Two strictly correlated electrons in a dome-shaped cloud with a Gaussian core

In continuous three-dimensional space, two electrons have a density ρ that is the sum of a part ∝ exp(−r²), holding 0.5, and a part ∝ √(1 − r²/36) for r < 6, holding 1.5. Pairs at distance d repel with w = exp(−d/2)/d. V is the least mean repulsion of any plan, a joint distribution of the two positions with density ρ.

Bounds on the repulsion are rounded outwards (lower ones down, upper ones up). Gaps come from the printed numbers.

The distance is at most r₁ + r₂, with equality on opposite sides of the centre. Its mean is therefore at most ∫rρ ≈ 0.5·1.1284 + 1.5·4.0744 = 6.6758, and as w is falling and convex, V ≥ w(∫rρ) ≥ 0.00531. Convexity also makes it best to match small radii with large ones, since swapping partners brings two distances closer together whenever one pair has both larger radii. With N(r) the mean number within r, the optimal plan has N(r₁) = t and N(r₂) = 2 − t, for t uniform in (0, 1). The two radii meet at r = 3.64.

To bound its energy, cut t into K equal slices. Since w is convex, a pair's mean repulsion in a slice is at least w at its mean distance (Jensen), and at most the chord of w there, drawn across all distances that the positions' ranges allow (w at the least, if they are unbounded). For K = 5, with the chords from unrounded radii:
t | inner radius | outer radius | mean distance | repulsion ≥ | ≤
0 to 0.2 | 0 to 0.943 | 5.40 to ∞ | 0.6654 + 5.648 | 0.00674 | 0.01248
0.2 to 0.4 | 0.943 to 1.41 | 4.98 to 5.40 | 1.169 + 5.183 | 0.00657 | 0.00687
0.4 to 0.6 | 1.41 to 2.15 | 4.57 to 4.98 | 1.74 + 4.77 | 0.00592 | 0.00637
0.6 to 0.8 | 2.15 to 3.02 | 4.13 to 4.57 | 2.615 + 4.351 | 0.00440 | 0.00484
0.8 to 1 | 3.02 to 3.64 | 3.64 to 4.13 | 3.346 + 3.890 | 0.00370 | 0.00396

Averaging over the slices, with the last upper bound standing for V in gap/V:
K | V ≥ | V ≤ | gap/V | time
1 | 0.00531 | 0.04460 | 717% | <0.01 s
2 | 0.00544 | 0.01309 | 140% | <0.01 s
5 | 0.005466 | 0.006904 | 26% | 0.01 s
20 | 0.005476 | 0.005632 | 2.8% | 0.06 s
100 | 0.0054772 | 0.0054919 | 0.27% | 0.3 s
500 | 0.00547727 | 0.00547884 | 0.029% | 1 s

The dual certificate is the Kantorovich potential u, with u′(r) = w′(r + f), where f is the partner's radius, and u(∞) = 0. Then u(r₁) + u(r₂) − w(d) is greatest on the plan, where it equals 0.03003, so V = ∫ρu − 0.03003. Uncertified values:
r | N(r) | f | w(r + f) | u(r) | u(f)
0.3 | 0.010 | 5.925 | 0.00715 | 0.02851 | 0.00867
0.53 | 0.049 | 5.777 | 0.00677 | 0.02746 | 0.00935
0.83 | 0.151 | 5.507 | 0.00664 | 0.02614 | 0.01053
1.2 | 0.315 | 5.15 | 0.00658 | 0.02453 | 0.01208
1.6 | 0.466 | 4.84 | 0.00620 | 0.02284 | 0.01339
2.2 | 0.610 | 4.545 | 0.00509 | 0.02063 | 0.01449
2.8 | 0.741 | 4.264 | 0.00414 | 0.01886 | 0.01532
3.4 | 0.916 | 3.855 | 0.00366 | 0.01738 | 0.01632
3.8 | 1.062 | 3.464 | 0.00364 | 0.01645 | 0.01723
4.4 | 1.322 | 2.53 | 0.00451 | 0.01494 | 0.01961
5 | 1.612 | 1.378 | 0.00646 | 0.01273 | 0.02377
5.5 | 1.845 | 0.8377 | 0.00664 | 0.01056 | 0.02611